A Delsarte–Yudin test of a cyclic code of length 15 and dimension 6 over GF(2) as a ground state of 1/r² on S¹⁴

N = 64 classical particles lie on the unit sphere in ℝ¹⁵, and r is the chord between two. The energy E sums 1/r² over all 2016 pairs, and E₀ is its minimum. The candidate is the sequences of length 15 over GF(2) that obey the linear recurrence with characteristic polynomial z⁶ + z⁴ + z³ + z² + 1, with each symbol replaced by ±1 and the whole vector normalized.

Bounds are rounded outwards (lower ones down, upper ones up). Unlike other decimals, differences from a bound (also as percentages) use its printed value.

Words that differ in w places have the inner product 1 − (2/15)w. The code is linear, and listing it gives each word's partners as 25 at w = 6, 30 at w = 8, 3 at w = 10, 5 at w = 12.

With t = x·y = 1 − r²/2, a pair has f(t) = 1/(2 − 2t). The zonal polynomials of S¹⁴ are P₁ = t, P₂ = (15t² − 1)/14, P₃ = (17t³ − 3t)/14, P₄ = (323t⁴ − 102t² + 3)/224, … Decimals are calculated from unrounded values, and then rounded.
t | partners n | f | P₂ | P₃ | P₄
−3/5 | 5 | 5/16 | 11/35 | −117/875 | 159/4375
−1/3 | 3 | 3/8 | 1/21 | 5/189 | −11/567
−1/15 | 30 | 15/32 | −1/15 | 47/3375 | 577/50625
1/5 | 25 | 5/8 | −1/35 | −29/875 | −11/4375
So E/N = ½ Σ n f = 259/16. The candidate's structure factors S_k = 1 + Σ n P_k are S₁ = 0, S₂ = 0, S₃ = 0, S₄ = 33136/23625, so it's a 3-design. Any configuration's S_k are sums of squares, and for h = Σ c_k P_k,
2E/N = 64c₀ − h(1) + Σ n (f − h) + Σ_(k≥1) c_k S_k.
A bound needs h ≤ f and c₁, c₂, … ≥ 0.

Interpolating f at its own −3/5, −3/5, −1/3, −1/3, −1/15, −1/15, 1/5, 1/5 gives Newton coefficients 5/16, 25/128, 75/512, 225/2048, 3375/32768, 50625/524288, 0.1206994, 0.1508743, and h = 0.5405422 + 0.6143169 P₁ + 0.658319 P₂ + 0.6387967 P₃ + 0.5316754 P₄ + 0.3561221 P₅ + 0.1723488 P₆ + 0.05037888 P₇. It proves E₀/N ≥ 15.5161, and misses the candidate by (c₄S₄ + c₅S₅ + c₆S₆ + c₇S₇)/2 ≈ 0.671.

In an ideal 3-design, the 63 partners would have Σt = −1, Σt² = 49/15, Σt³ = −1. Gauss quadrature puts them at the roots of 360t² + 105t − 17, that is at −0.4075, 0.1159, with weights 15.86, 47.14. Let h touch f nearby. The divided differences of f at −2/5, −2/5, 1/7, 1/7 are
order 0: 5/14, 5/14, 7/12, 7/12
order 1: 25/98, 5/12, 49/72
order 2: 25/84, 35/72
order 3: 25/72
Newton's products expand as
t + 2/5 = 2/5 + P₁
(t + 2/5)² = 17/75 + (4/5) P₁ + (14/15) P₂
(t + 2/5)²(t − 1/7) = 11/525 + (661/2975) P₁ + (46/75) P₂ + (14/17) P₃
So h = 5651/10584 + (34207/59976) P₁ + (53/108) P₂ + (175/612) P₃. The slack f − h = (25/72)(t + 2/5)²(t − 1/7)²/(1 − t) is nonnegative on [−1, 1). Hence E₀/N ≥ (64c₀ − h(1))/2 = (64 × 5651/10584 − 79/42)/2, and
16.1449 ≤ E₀/N ≤ 16.1875.

These bounds differ by 0.0426, which is 4.9% of the 0.875 saved over random positions. Of the slack, 28.1% comes from t = −3/5, 0.9% from t = −1/3, 56.0% from t = −1/15 and 15.0% from t = 1/5. The candidate is not a ground state: numerical descent reaches a verified E/N ≤ 16.1554, which is below the candidate's E/N by 0.0321, or 75% of the gap. So 16.1449 ≤ E₀/N ≤ 16.1554.

Lower degrees give 15.50 (degree 1, contacts at −0.016) and 15.91 (degree 2, contacts at −1, 0.037).